Carrying a lower bound's operators from one molecule to another: 8 electrons in 6 orbitals of the singlet [C]1NO1

The singlet CHNO (SMILES [C]1NO1). Bond lengths in Å: C–O 1.29. We keep 8 electrons in 6 localized RHF/6-31G orbitals, and freeze the other 14. Filled in the mean field: 1 = σ(C–O), 2 = sp(O), 3 = p(O), 4 = sp(C). Empty: 5 = p(C), 6 = σ*(C–O).

Let a_p and b_p remove an up and a down electron from orbital p, and E_pq = a_p†a_q + b_p†b_q. Then H = Σ h_pq E_pq + ½ Σ (pq|rs) (E_pq E_rs − δ_qr E_ps) is defined by these rounded integrals, with h_pq = h_qp and (pq|rs) = (qp|rs) = (rs|pq). Any others are set to zero. That can drop small repulsion integrals, apart from their mean field, which we add to h. With that and the rounding, this H is only a model of the active space. Energies are in millihartree.
h11 = −5113, h22 = −4846, h33 = −4519, h44 = −3199, h55 = −3282, h66 = −3630, h12 = −303, h13 = −11, h14 = −94, h15 = −6, h16 = 502, h23 = 5, h24 = 53, h25 = 6, h26 = 108, h34 = −8, h35 = 361, h36 = 7, h45 = −13, h46 = −289, h56 = 9
(11|11) = 832, (11|22) = 606, (11|33) = 653, (11|44) = 415, (11|55) = 489, (11|66) = 688, (22|22) = 888, (22|33) = 702, (22|44) = 269, (22|55) = 361, (22|66) = 512, (33|33) = 718, (33|44) = 320, (33|55) = 417, (33|66) = 552, (44|44) = 665, (44|55) = 541, (44|66) = 493, (55|55) = 574, (55|66) = 529, (66|66) = 658
(12|12) = 41, (13|13) = 57, (14|14) = 16, (15|15) = 16, (16|16) = 166, (23|23) = 107, (25|25) = 19, (26|26) = 41, (34|34) = 8, (35|35) = 73, (36|36) = 25, (45|45) = 86, (46|46) = 53, (56|56) = 35
(11|12) = 47, (11|14) = 7, (11|16) = −108, (11|24) = −12, (11|26) = −56, (11|35) = −58, (11|46) = 73, (22|13) = 4, (22|14) = −11, (22|15) = 3, (22|16) = −169, (22|25) = −6, (22|26) = 61, (22|35) = −147, (22|36) = −5, (22|45) = 3, (22|46) = 52, (33|12) = 29, (33|14) = −7, (33|16) = −142, (33|23) = −5, (33|24) = −6, (33|26) = −7, (33|35) = −122, (33|45) = 3, (33|46) = 55, (44|12) = −5, (44|14) = 5, (44|16) = 100, (44|24) = −5, (44|26) = −48, (44|35) = 76, (44|46) = −38, (55|12) = −4, (55|14) = 11, (55|15) = −3, (55|16) = 66, (55|24) = −8, (55|26) = −44, (55|35) = 54, (55|45) = −4, (55|46) = 7, (66|12) = 12, (66|14) = 5, (66|16) = −18, (66|24) = −9, (66|26) = −50, (66|35) = −11, (66|46) = 38
(12|16) = −29, (12|24) = −3, (12|26) = −26, (12|35) = −10, (12|46) = 5, (13|23) = 41, (13|25) = −18, (13|36) = −22, (13|45) = 19, (13|56) = 28, (14|16) = 23, (14|24) = −3, (14|26) = −4, (14|35) = 10, (14|46) = 21, (15|23) = −6, (15|34) = 7, (15|36) = 14, (15|45) = 17, (15|56) = 16, (16|26) = −17, (16|35) = 85, (16|46) = −17, (23|25) = −43, (23|26) = −3, (23|36) = −18, (23|45) = 8, (23|56) = 12, (24|26) = 5, (24|46) = −6, (25|36) = 5, (25|45) = −10, (25|56) = −11, (26|35) = −18, (34|36) = 6, (34|45) = 24, (34|56) = 7, (35|46) = −13, (36|45) = 7, (45|56) = 24

E₀ is the lowest energy of this finite-basis H for 8 electrons with total spin 0. ⟨H⟩ is linear in the moments γ_pq = ⟨E_pq⟩ and Γ(pq|rs) = ⟨E_pq E_rs⟩ − δ_qr γ_ps, the spin-free one- and two-electron reduced density matrices (RDMs). As H is real, we can take the state to be real, with γ_pq = γ_qp and Γ(pq|rs) = Γ(rs|pq) = Γ(qp|sr). Minimizing ⟨H⟩ over all values of the moments that meet a chosen set of necessary conditions is a semidefinite program, and gives a lower bound (the variational 2-RDM method, or bootstrap).

Our operators are the excitations E_pq, the triplet excitations M_pq = √6 b_p†a_q, the singlet pairs S_pq = b_q a_p + b_p a_q, the triplet pairs T_pq = √6 a_q a_p, the hole pairs S† and T†, and c_p = √2 a_p and c†. The square roots only clear fractions. Averaging a state over all directions of its spin leaves γ and Γ unchanged, so we always do so, for trial states too. Then γ and Γ determine the averages of our operators' products. Normal ordering gives
⟨E_pq†E_rs⟩ = δ_pr γ_qs + Γ(qp|rs)
⟨M_pq†M_rs⟩ = 3δ_pr γ_qs − Γ(qp|rs) − 2Γ(qs|rp)
⟨S_pq†S_rs⟩ = Γ(pr|qs) + Γ(ps|qr)
For holes, add 2δ_pq w_rs + 2δ_rs w_pq − δ_ps w_rq − δ_rq w_ps to each Γ(pq|rs), where w = δ − γ.

The N-representability conditions that we impose are:
- Sum rules, two for the number of electrons and one for the total spin: Σ γ_pp = 8, Σ_r Γ(pq|rr) = 7γ_pq and Σ_r Γ(pr|rq) = −2γ_pq.
- Box bounds: 0 ≤ γ_pp ≤ 2, 0 ≤ Γ(pp|qq) ≤ 4, and any other γ is within ±1 and Γ within ±2.
- ⟨A†A⟩ ≥ 0 for each single operator A above.
- The square O†O has ⟨O†O⟩ ≥ 0 for every real combination O of the operators in a chosen basis, so that their moment matrix ⟨A†B⟩ is positive semidefinite. It has a block for each type of operator, and the constant 1 counts as type E. Complete blocks give the P (S, T), Q (S†, T†) and G (E, M) conditions.

This H is small enough to diagonalize, so we do that first. To make a trial state, we take the main kets of the exact lowest state, and optimize and round their amplitudes. This trial state, which we don't normalize, gives an upper bound. In its kets, pq creates the singlet pair a_p†b_q† + a_q†b_p†, and pp creates a_p†b_p†.
ψ = 500|11 22 33 44⟩ − 62|11 22 33 55⟩ − 35|22 33 44 66⟩ − 32|11 22 44 55⟩ + 25|11 22 35 44⟩ − 20|16 22 35 44⟩ − 15|11 22 33 66⟩ + 8|11 22 35 46⟩ + 8|11 26 35 44⟩ − 8|11 33 44 66⟩ + 7|11 22 33 46⟩ − 7|12 33 44 66⟩ − 7|14 22 33 66⟩ − 6|11 22 44 66⟩ + 6|16 22 44 55⟩ − 5|11 24 33 55⟩ + 5|13 22 44 56⟩ + 5|22 33 55 66⟩ + 4|22 35 44 66⟩ − 3|11 22 35 66⟩ − 3|11 22 36 45⟩ − 3|11 22 46 55⟩ + 3|11 22 55 66⟩ − 3|11 26 44 55⟩ − 3|11 33 44 55⟩ − 3|16 22 33 55⟩ − 3|22 33 44 55⟩ + 2|22 44 55 66⟩ + |12 35 44 66⟩ + |14 22 35 66⟩
Its energy is U ≈ −20897.344, and its correlation energy, counted from its first ket, is 48. The orbitals hold 1.98, 2.00, 1.98, 1.97, 0.05 and 0.03 electrons, each rounded separately. By the gap we mean U minus the lower bound, and by a gain or loss a rise or fall of the lower bound. We also solve with complete blocks beforehand, and use that bound and E₀ to judge our progress and decide when to stop.

We start from 37 operators, and add 4 by a quick search that, after each solve, takes the candidate with the highest estimated gain per operator. That gives this basis:
Complete blocks: E
Block S†: S33†, S44†, S55†, S66†
The bound is then −20939.5.

At each step we look for single operators or small groups that would rule out the current minimizer, and shortlist them, mainly by cheap estimates that use ψ. We try each candidate by solving again, and keep the one that raises the bound most per operator. Those that we show or work through are picked afterwards: the winner, and a sample that favours large gains and violations. Choices are made before rounding, and ties or very near ties are broken arbitrarily. Gains, losses and computed bounds follow from the rounded gaps, so a very small gain or loss shows as zero. Moments, matrix entries, weights and other diagnostics are each rounded from unrounded values, so they can disagree in the last digits, or show as zero when small. Numbers are computed in floating point unless they are called proved. Proved bounds are rounded outwards, and the windows between them come from the printed numbers, as do percentages. By the minimizer we mean the optimal moments, taken near their analytic centre if they aren't unique.

In tables, O combines the new operators, and perhaps some already in the basis, so that its square has a negative average at the minimizer.

Steps 1 to 18, showing only what we keep:
step | gap | add | O | ⟨O†O⟩ | in ψ | gain
1 | 42.2 | S11† | S11† + 0.2 S66† + 0.1 S55† | −0.15 | 0.10 | 7.6
2 | 34.6 | S22† | S22† + 0.8 S33† + 0.2 S55† | −0.15 | 0.082 | 4.2
3 | 30.4 | S14† | S14† + 0.7 S44† + 0.2 S55† | −0.10 | 0.050 | 2.7
4 | 27.69 | S13†, S56† | S13† + 0.2 S56† | −0.081 | 0.039 | 6.21
5 | 21.48 | S35† | S33† − 0.7 S35† − 0.4 S44† | −0.085 | 0.0050 | 2.89
6 | 18.59 | S15†, S36† | S15† − S36† | −0.088 | 0.011 | 3.48
7 | 15.11 | S16† | S22† − 0.6 S16† − 0.2 S44† | −0.014 | 0.0071 | 1.12
8 | 13.99 | S12† | S12† + 0.9 S33† + 0.1 S55† | −0.043 | 0.0083 | 1.00
9 | 12.99 | M44, M46 | M44 + 0.8 M46 | −0.086 | 0.0063 | 0.97
10 | 12.02 | M14 | M44 + 0.6 M14 | −0.033 | 0.0088 | 1.04
11 | 10.98 | S45† | S45† + 0.7 S36† | −0.025 | 0.0060 | 0.65
12 | 10.33 | S24† | S24† − 0.6 S44† − 0.1 S55† | −0.037 | 0.0025 | 0.58
13 | 9.75 | S34† | S34† + 0.8 S45† | −0.033 | 0.0027 | 0.66
14 | 9.09 | S23† | S23† + 0.6 S13† | −0.010 | 0.0008 | 0.49
15 | 8.60 | S25† | S25† + 0.7 S15† | −0.0041 | 0.0027 | 0.32
16 | 8.28 | M42 | M44 + 0.5 M14 − 0.2 M42 | −0.0050 | 0.0066 | 0.32
17 | 7.96 | M16, M61, M64 | M16 − 0.7 M46 − 0.1 M61 + 0.1 M64 | −0.029 | 0.031 | 0.92
18 | 7.04 | S26† | S26† − 0.8 S11† + 0.6 S16† − 0.06 S66† | −0.0041 | 0.00049 | 0.32

With 23 operators added, the gap is 6.72. We stop here, and accept this gap against the 2.440 that complete blocks would leave. We try removing each operator in turn, and drop E12, E22, E23 and E32, which add little. The gap is then 6.98.

The dual solution is a certificate: it writes ⟨H⟩ as the bound plus nonnegative terms, such as weighted squares. A term's slack is its value in ψ, so the slacks add up to the gap and show where the bound, or ψ, falls short. In a tight certificate, an operator's square can therefore have a large weight only if the operator nearly annihilates ψ. A certificate's split into squares isn't unique, so squares that we quote in different places can come from different splits.

The sum-of-squares certificate for the conditions that we chose, rounded to rational numbers and verified in exact arithmetic, proves E₀ ≥ −20904.33. These are some of its main squares:
weight | operator | slack
474 | E16 + 0.38 E44 + 0.34 E55 − 1.29 + … | 0.6
233 | E26 − 0.24 E44 − 0.21 E55 + 0.92 + … | 0.1
138 | E35 + 0.66 E44 + 0.65 E55 − 2.34 + … | 0.4
60 | M16 − 0.29 M46 − 0.16 M14 − 0.08 M61 + … | 0.3
Since E16 puts an electron into the nearly full σ(C–O), it nearly annihilates ψ, and its square averages to only 0.027 there.
Since E26 puts an electron into the nearly full sp(O), it nearly annihilates ψ, and its square averages to only 0.0030 there.
To see why M16 and M61 go together, note that M16|22 33 44 66⟩ = −M61|11 22 33 44⟩. These kets have amplitudes −35 and 500 in ψ, so they cancel in M16 − 0.07 M61. Its square averages to 0.0045 in ψ, against 0.032 for M16 alone.

With the trial state, we have proved −20904.33 ≤ E₀ ≤ −20897.34, a window of 6.99, or 15% of ψ's correlation energy. Our earlier diagonalization gave E₀ ≈ −20897.70, so the lower bound is off by 6.63 and the upper by 0.36.

The next molecule: Dihydroxycarbene (CH₂O₂, SMILES O[C]O, with its heavy atoms numbered from the left). Bond lengths in Å: O1–C 1.29. We keep 8 electrons in 6 localized RHF/6-31G* orbitals, and freeze the other 16. Filled in the mean field: 1 = σ(O1–C), 2 = sp(C), 3 = p(O1), 4 = p(O3). Empty: 5 = p(C), 6 = σ*(O1–C). We choose molecules whose active orbitals, when localized, have the same pattern of σ and π bonds, if any. We number each one's orbitals to match the last as well as we can, by their integrals and mean-field density, and carry each operator over by those numbers. H now has these integrals:
h11 = −4804, h22 = −3268, h33 = −3734, h44 = −3084, h55 = −3244, h66 = −3300, h12 = −119, h16 = −112, h26 = 123, h34 = −69, h35 = 35, h45 = −182
(11|11) = 906, (11|22) = 430, (11|33) = 671, (11|44) = 308, (11|55) = 504, (11|66) = 733, (22|22) = 651, (22|33) = 332, (22|44) = 332, (22|55) = 522, (22|66) = 491, (33|33) = 706, (33|44) = 257, (33|55) = 414, (33|66) = 562, (44|44) = 706, (44|55) = 414, (44|66) = 343, (55|55) = 566, (55|66) = 534, (66|66) = 684
(12|12) = 13, (13|13) = 77, (15|15) = 18, (16|16) = 168, (23|23) = 7, (24|24) = 7, (25|25) = 71, (26|26) = 40, (34|34) = 4, (35|35) = 70, (36|36) = 27, (45|45) = 70, (46|46) = 4, (56|56) = 37
(11|16) = 102, (11|26) = −57, (11|34) = 4, (11|35) = −52, (11|45) = 59, (22|12) = 17, (22|16) = −81, (22|26) = 18, (22|34) = 18, (22|35) = 64, (22|45) = 64, (33|12) = −5, (33|16) = 135, (33|26) = −45, (33|34) = −10, (33|35) = −115, (33|45) = 44, (44|12) = −6, (44|16) = −45, (44|26) = 20, (44|34) = −10, (44|35) = 44, (44|45) = −115, (55|12) = 12, (55|16) = −62, (55|26) = −6, (55|34) = 16, (55|35) = 50, (55|45) = 50, (66|12) = 4, (66|16) = 21, (66|26) = −28, (66|34) = 9, (66|35) = −12, (66|45) = 60
(12|16) = −17, (12|26) = −15, (12|34) = 2, (12|35) = 10, (12|45) = 4, (13|14) = 3, (13|23) = 3, (13|24) = 5, (13|25) = 21, (13|36) = 25, (13|46) = −8, (13|56) = −35, (14|15) = 4, (14|23) = 2, (14|25) = 4, (14|36) = −3, (14|46) = −2, (14|56) = −6, (15|23) = 7, (15|24) = 4, (15|25) = 16, (15|36) = −17, (15|46) = −5, (15|56) = −17, (16|26) = −14, (16|34) = −15, (16|35) = −83, (16|45) = −11, (23|24) = 5, (23|25) = 19, (23|36) = −6, (23|46) = −2, (23|56) = −8, (24|25) = 19, (24|36) = −2, (24|56) = −5, (25|36) = −8, (25|46) = −5, (25|56) = −24, (26|35) = 9, (26|45) = −4, (34|35) = 12, (34|45) = 12, (35|45) = 6, (36|46) = 2, (36|56) = 2, (46|56) = 9

As before, we first diagonalize H, solve with complete blocks, and make a trial state:
ψ = 500|11 22 33 44⟩ − 50|11 33 44 55⟩ − 29|22 33 44 66⟩ − 26|11 22 44 55⟩ − 24|11 22 33 55⟩ + 15|11 22 35 44⟩ + 15|16 22 35 44⟩ − 10|11 33 44 66⟩ − 7|11 22 44 66⟩ − 5|11 26 35 44⟩ − 5|12 33 44 66⟩ − 5|13 22 44 56⟩ − 4|16 22 44 55⟩ + 3|11 25 36 44⟩ − 3|11 26 33 44⟩ − 3|22 33 44 55⟩ + 3|33 44 55 66⟩ − 2|11 24 33 56⟩ + 2|11 26 44 55⟩ − 2|14 22 33 56⟩ + 2|16 33 44 55⟩ + 2|22 35 44 66⟩ + 2|22 44 55 66⟩
Its energy is U ≈ −17744.258, and its correlation energy, counted from its first ket, is 37. The orbitals hold 1.99, 1.98, 1.99, 2.00, 0.04 and 0.01 electrons, each rounded separately.

With the same 60 operators, the bound is −17751.46 and the gap is 7.20. This is what removing some of them would lose, for the last H and for this one:
operator | loss before | loss now
E11 | 2.55 | 4.31
E14 | 1.22 | 0.02
E25 | 27.2 | 10.69
E61 | 22.82 | 15.76
E64 | 2.45 | 0.01
M42 | 0.32 | 0.00
S14† | 3.19 | 0.91
S45† | 1.20 | 1.94
S55† | 23.3 | 28.0

If a square averages to −v at the minimizer, forcing it up to zero should raise the bound by about kv²/2, where k is its stiffness. A new operator often gains more than that, since it allows other squares too. One extra solve gives the stiffness of every square: 1/k = gᵀ(∇²Φ)⁻¹g, where g is the gradient of that average with respect to the independent moments, and Φ = −μ Σ log det is the interior-point solver's barrier, summed over the blocks and scalar inequalities, at the central path's point with μ = gap/200.

Step 1. The gap is 7.20. We try 27 candidates, and show 7.
Terms with most slack, taking at most one from each block: the square of S22† + 0.5 S11† + 0.48 S33† + 0.41 S12† + … with weight 96 has 1.1; the square of E16 + 0.61 E11 − 0.53 E26 − 2.14 + … with weight 206 has 0.9; the square of T13† with weight 67 has 0.39.
(a) The minimizer has Γ(14|56) = −0.006 (0.001 in ψ; coefficient −12 in ⟨H⟩, counting every term with this moment) and Γ(44|55) = 0.084 (0.066 in ψ). For A = M16, B = M45 and C = M61,
⟨A†A⟩ = 3γ66 − 2Γ(11|66) − Γ(16|61) = 0.026
⟨A†B⟩ = −2Γ(14|56) − Γ(16|54) = 0.014, ⟨B†B⟩ = 3γ55 − 2Γ(44|55) − Γ(45|54) = 0.014
⟨A†C⟩ = −3Γ(16|16) = 0.40, ⟨B†C⟩ = −2Γ(15|46) − Γ(16|45) = −0.05, ⟨C†C⟩ = 3γ11 − 2Γ(11|66) − Γ(16|61) = 5.92
So O = A − 0.7B − 0.07C has ⟨O†O⟩ = −0.019, against 0.010 in ψ.
Adding M45 would give the enlarged matrix the lowest eigenvalue −0.012, whose eigenvector's square has stiffness 1500, which suggests a gain of 0.11. It gains 0.12.
(b) The minimizer has Γ(23|65) = 0.011 (−0.001 in ψ; coefficient −16 in ⟨H⟩) and γ22 = 1.969 (1.979 in ψ). For A = E32, B = E23 and C = E56,
⟨A†A⟩ = γ22 + Γ(23|32) = 0.008
⟨A†B⟩ = Γ(23|23) = 0.016, ⟨B†B⟩ = γ33 + Γ(23|32) = 0.023
⟨A†C⟩ = Γ(23|56) = −0.007, ⟨B†C⟩ = Γ(23|65) = 0.011, ⟨C†C⟩ = γ66 + Γ(56|65) = 0.014
So O = A − 0.7B + 0.6C has ⟨O†O⟩ = −0.016, against 0.012 in ψ.
Adding E23 and E32 would give eigenvalue −0.017 and stiffness 2700, so we expect 0.39. They gain 0.92, and separately they gain 0.12 and 0.21.
Gains from other candidates: E32 → 0.21; M26 → 0.18; M56 → 0.00; S46† → 0.16; T15† and T36† → 0.41.
We keep E23 and E32.

Step 2. The gap is 6.28. We try 26 candidates, and show 9.
(a) The minimizer has Γ(26|26) = −0.104 (−0.04 in ψ; coefficient 40 in ⟨H⟩), Γ(16|16) = −0.136 (−0.114 in ψ; coefficient 168 in ⟨H⟩), Γ(11|11) = 1.98, Γ(12|12) = 0.01, Γ(22|22) = 1.97 and Γ(66|66) = 0.0089. For O = S66 + 0.07 S11 + 0.05 S22,
⟨O†O⟩ = 2Γ(66|66) + 0.0098Γ(11|11) + 0.005Γ(22|22) + 0.28Γ(16|16) + 0.2Γ(26|26) + 0.014Γ(12|12) = 0.0178 + 0.0194 + 0.0099 − 0.0381 − 0.0208 + 0.0001 = −0.0117, against 0.0062 in ψ.
Adding S11, S22 and S66 would give eigenvalue −0.012 and stiffness 4500, so we expect 0.32. They gain 0.48.
(b) The minimizer has Γ(14|56) = −0.005 (0.001 in ψ; coefficient −12 in ⟨H⟩) and Γ(34|66) = −0.006 (0.000 in ψ; coefficient 18 in ⟨H⟩). For A = S46†, B = S15† and C = S36†,
⟨A†A⟩ = 2 − γ44 − γ66 + Γ(44|66) + Γ(46|64) = 0.003
⟨A†B⟩ = Γ(14|56) + Γ(16|54) = −0.006, ⟨B†B⟩ = 2 − γ11 − γ55 + Γ(11|55) + Γ(15|51) = 0.003
⟨A†C⟩ = −γ34 + Γ(34|66) + Γ(36|64) = −0.007, ⟨B†C⟩ = Γ(13|56) + Γ(16|53) = −0.005, ⟨C†C⟩ = 2 − γ33 − γ66 + Γ(33|66) + Γ(36|63) = 0.010
So O = A + 0.9B + 0.7C has ⟨O†O⟩ = −0.017, against 0.010 in ψ.
Adding S46† would give eigenvalue −0.0084 and stiffness 3600, so we expect 0.13. It gains 0.15.
(c) The minimizer has Γ(12|22) = 0.007 (0.003 in ψ; coefficient 34 in ⟨H⟩). For A = M22 and B = M12,
⟨A†A⟩ = 3γ22 − 3Γ(22|22) = 0
⟨A†B⟩ = −3Γ(12|22) = −0.022, ⟨B†B⟩ = 3γ22 − 2Γ(11|22) − Γ(12|21) = 0.028
So O = A + 0.6B has ⟨O†O⟩ = −0.016, against 0.0065 in ψ.
Adding M12 and M22 would give eigenvalue −0.013 and stiffness 7300, so we expect 0.62. They gain 0.79, and separately they gain 0.04 and 0.10.
Gains from other candidates: E12 → 0.39; M11, M12 and M22 → 1.00; M22 → 0.10; M31 and M56 → 0.27; M45 → 0.13; M54 → 0.01.
We keep M12 and M22.

Step 3. The gap is 5.49. We try 22 candidates, and show 10.
Slack in each block or other part of the certificate, leaving out any that rounds to zero: single operators 0.4, E 2.7, M 0.4, S† 2.0.
(a) The minimizer has Γ(44|55) = 0.080 (0.066 in ψ) and Γ(14|56) = −0.005 (0.001 in ψ; coefficient −12 in ⟨H⟩). For A = M16, B = M45, C = M61 and D = M54,
⟨A†A⟩ = 3γ66 − 2Γ(11|66) − Γ(16|61) = 0.027
⟨A†B⟩ = −2Γ(14|56) − Γ(16|54) = 0.011, ⟨B†B⟩ = 3γ55 − 2Γ(44|55) − Γ(45|54) = 0.016
⟨A†C⟩ = −3Γ(16|16) = 0.39, ⟨B†C⟩ = −2Γ(15|46) − Γ(16|45) = −0.07, ⟨C†C⟩ = 3γ11 − 2Γ(11|66) − Γ(16|61) = 5.93
⟨A†D⟩ = −2Γ(15|46) − Γ(16|45) = −0.07, ⟨B†D⟩ = −3Γ(45|45) = 0.31, ⟨C†D⟩ = −2Γ(14|56) − Γ(16|54) = 0.01, ⟨D†D⟩ = 3γ44 − 2Γ(44|55) − Γ(45|54) = 5.86
So O = A − B − 0.1C + 0.06D has ⟨O†O⟩ = −0.036, against 0.011 in ψ.
Adding M45 and M54 would give eigenvalue −0.020 and stiffness 1200, so we expect 0.24. They gain 0.22, and separately they gain 0.12 and 0.05.
(b) For A = M22, B = M12 and C = M55,
⟨A†A⟩ = 3γ22 − 3Γ(22|22) = 0.0060
⟨A†B⟩ = −3Γ(12|22) = −0.0135, ⟨B†B⟩ = 3γ22 − 2Γ(11|22) − Γ(12|21) = 0.031
⟨A†C⟩ = −Γ(22|55) − 2Γ(25|52) = −0.0080, ⟨B†C⟩ = −Γ(12|55) − 2Γ(15|52) = −0.007, ⟨C†C⟩ = 3γ55 − 3Γ(55|55) = 0.032
So O = A + 0.5B + 0.3C has ⟨O†O⟩ = −0.0038, against 0.0056 in ψ.
Adding M55 would give eigenvalue −0.0038 and stiffness 19000, so we expect 0.14. It gains 0.28.
Gains from other candidates: E12 → 0.25; M45 → 0.12; M54 → 0.05; M62 → 0.18; S11, S22 and S66 → 0.68; S46† → 0.17; T15† and T25† → 0.44; T15†, T25† and T36† → 0.76.
We keep M55, which flips the spin in p(C).

Steps 4 to 6, showing only what we keep:
step | gap | add | O | ⟨O†O⟩ | in ψ | gain
4 | 5.21 | M11 | M22 − 0.6 M11 + 0.4 M12 + 0.4 M55 | −0.0059 | 0.0087 | 0.28
5 | 4.93 | M26, M62 | M26 + 0.5 M55 − 0.05 M62 | −0.017 | 0.011 | 0.51
6 | 4.42 | E12 | E43 − 0.6 E12 − 0.4 E34 + 0.3 E21 + 0.3 E66 − 0.1 E55 | −0.0015 | 0.0090 | 0.18

With 9 operators added, the gap is 4.24. We stop here, and accept this gap against the 1.404 that complete blocks would leave. We try removing each operator in turn, and drop E14, E34, E64, M14, M42, M46, M64 and S26†, which add little. The gap is then 4.34.

The sum-of-squares certificate for the conditions that we chose, rounded to rational numbers and verified in exact arithmetic, proves E₀ ≥ −17748.60. These are some of its main squares:
weight | operator | slack
625 | E16 + 0.24 E33 − 0.17 E35 − 0.85 + … | 0.30
167 | S11† + 0.13 S12† + 0.09 S16† + 0.09 S33† + … | 0.18
147 | E35 − 0.52 E11 + 0.34 E43 + 1.41 + … | 0.26
142 | S22† + 0.44 S12† + 0.14 S35† − 0.11 S16† + … | 0.42

With the trial state, we have proved −17748.60 ≤ E₀ ≤ −17744.25, a window of 4.35, or 12% of ψ's correlation energy. Our earlier diagonalization gave E₀ ≈ −17744.46, so the lower bound is off by 4.14 and the upper by 0.21.

Here is a summary, with the gap that each H has if we give it the final basis, or complete blocks:
molecule | gap at first | added | dropped | kept | gap then | with the final basis | with complete blocks
1 | 42.2 | 23 | 4 | 60 | 6.98 | 18.37 | 2.440
2 | 7.20 | 9 | 8 | 61 | 4.34 | 4.34 | 1.404